A ground-state bootstrap for a spin-½ chain with XZ, ZX and X terms

Each site n ∈ ℤ has a spin ½, with Pauli matrices Xₙ, Yₙ, Zₙ, and

H = Σₙ [XₙZₙ₊₁ − 0.75 ZₙXₙ₊₁ + 0.25 Xₙ].

Without a trial state, bound ⟨YₙYₙ₊₁⟩ and the energy per site, e, in every translation-invariant ground state.

Bounds are rounded outwards (lower ones down, upper ones up). Widths and percentages come from the printed bounds.

A ground state is stationary and no local operator A can lower its energy, so ⟨[H, A]⟩ = 0 and ⟨A†[H, A]⟩ ≥ 0. Here

[H, Xₙ] = 2i(Xₙ₋₁Yₙ − 0.75YₙXₙ₊₁),
[H, Yₙ] = 2i(0.25Zₙ − Xₙ₋₁Xₙ − 0.75Zₙ₋₁Zₙ + 0.75XₙXₙ₊₁ + ZₙZₙ₊₁),
[H, Zₙ] = 2i(−0.25Yₙ + 0.75Zₙ₋₁Yₙ − YₙZₙ₊₁).

A semidefinite program over locally translation-invariant density matrices on three spins gives only ⟨YₙYₙ₊₁⟩ ≥ −1. Each line adds one equation, or the real part of one inequality, rescaled and with its strings translated to the origin. It was picked for its gain and brevity, from up to 12 violated ones tried at that step. Its value at the previous optimum and the program's new bound follow.
- A = Y₁ − Y₂ − 2iX₁X₂: ⟨X₁ + 27X₁Z₂ − 14Y₁Y₂ − 22Z₁X₂ − 14X₁X₃⟩ ≤ −14 (was 14.00), and now ⟨YₙYₙ₊₁⟩ ≥ −0.795.
- A = Z₁Y₂: ⟨3Z₁ + Y₁Y₂ − Z₁Z₂ − 3Z₁X₂X₃ − 3Z₁Y₂Y₃ − 4Z₁Z₂Z₃⟩ = 0 (was −0.75), and now ⟨YₙYₙ₊₁⟩ ≥ −0.793.
- A = Y₁Z₂: ⟨4Z₁ − Y₁Y₂ + Z₁Z₂ − 4X₁X₂Z₃ − 4Y₁Y₂Z₃ − 3Z₁Z₂Z₃⟩ = 0 (was 1.54), and now ⟨YₙYₙ₊₁⟩ ≥ −0.775.
- A = Z₁Y₂X₃: ⟨Y₁Y₂X₃ − Z₁Z₂X₃⟩ = 0 (was 0.09), and now ⟨YₙYₙ₊₁⟩ ≥ −0.770.

Starting afresh from ⟨YₙYₙ₊₁⟩ ≤ 1:
- A = 2X₁ − 2Z₂ + iY₁X₂: ⟨5X₁ + 24X₁Z₂ + 24Y₁Y₂ − 33Z₁X₂ − 16X₁X₃⟩ ≤ −12 (was 24.00), and now ⟨YₙYₙ₊₁⟩ ≤ 0.351.
- A = 2Z₁ + X₂ + iY₁Z₂: ⟨3X₁ + 2Z₁ + 16X₁Z₂ + 8Y₁Y₂ − 5Z₁X₂ − 6Z₁Z₃⟩ ≤ −8 (was 2.52), and now ⟨YₙYₙ₊₁⟩ ≤ 0.189.
- A = X₁ − Z₂ + iY₁X₂: ⟨2X₁ + 6X₁Z₂ + 6Y₁Y₂ − 15Z₁X₂ − 8X₁X₃⟩ ≤ −6 (was −3.67), and now ⟨YₙYₙ₊₁⟩ ≤ 0.136.
- A = Y₁: ⟨Z₁ − X₁X₂ + Z₁Z₂⟩ = 0 (was −0.82), and now ⟨YₙYₙ₊₁⟩ ≤ 0.111.

Starting afresh from e ≤ 1.244:
- A = 2Y₂ + 2iX₁X₂ + iZ₁Z₂: ⟨3X₁ − 2Z₁ + 42X₁Z₂ − 20Y₁Y₂ − 35Z₁X₂ − 12X₁X₃ − 8Z₁Z₃⟩ ≤ −22 (was 74.15), and now e ≤ −0.009.
- A = X₁ + 2iY₁X₂ + 2iZ₁Y₂: ⟨12X₁ − 8Z₁ + 24X₁Z₂ + 24Y₁Y₂ − 75Z₁X₂ + 8X₁X₃ + 24Z₁Z₃⟩ ≤ −12 (was 56.48), and now e ≤ −0.152.
- A = 2Z₁ − iX₁Y₂ + iY₁Z₂: ⟨7X₁ + 6Z₁ + 40X₁Z₂ + 8Y₁Y₂ − 2Z₁X₂ + 8X₁X₃ − 4Z₁Z₃⟩ ≤ −16 (was 11.12), and now e ≤ −0.412.

The state may be averaged over complex conjugation and over the Pauli strings that commute with H, which settles many equations. With the remaining ones that fit the window (for single strings A within it), and the inequalities of all A on k adjacent spins, the bounds are as follows. Widths are those of e, relative to the estimate |e| ≈ 1.1219 from the trial state below.

spins | k | equations | ⟨YₙYₙ₊₁⟩ | e | width / |e| | time
3 | 2 | 7 | −0.639 to −0.121 | −1.244 to −0.619 | 56% | 0.05 s
4 | 3 | 22 | −0.500 to −0.261 | −1.244 to −0.858 | 34% | 0.3 s
5 | 3 | 94 | −0.450 to −0.315 | −1.1684 to −0.904 | 24% | 1 s
6 | 3 | 376 | −0.444 to −0.323 | −1.165 to −0.939 | 20% | 24 s

A matrix-product state of bond dimension 32 has ⟨YₙYₙ₊₁⟩ = −0.4047 and proves e ≤ −1.1219. On five spins:

conditions | ⟨YₙYₙ₊₁⟩
equations only | −0.565 to 0.678
equations, k = 1 | −0.563 to 0.632
equations, k = 2 | −0.469 to −0.132
equations, k = 3 | −0.450 to −0.315
e ≤ −1.1219 only | −0.592 to −0.286
equations, k = 3, e ≤ −1.1219 | −0.450 to −0.366

The interval from commutators, of width 0.135, is 2.3 times narrower than the one from the trial energy, of width 0.306. On five spins positivity alone gives e ≥ −1.1739, and commutators raise that to −1.1684, closing about 11% of its gap to −1.1219. Without a trial state, the best bounds are −0.444 ≤ ⟨YₙYₙ₊₁⟩ ≤ −0.323 and −1.165 ≤ e ≤ −0.939. They come from the first table's row for six spins. The programs' certificates are not printed.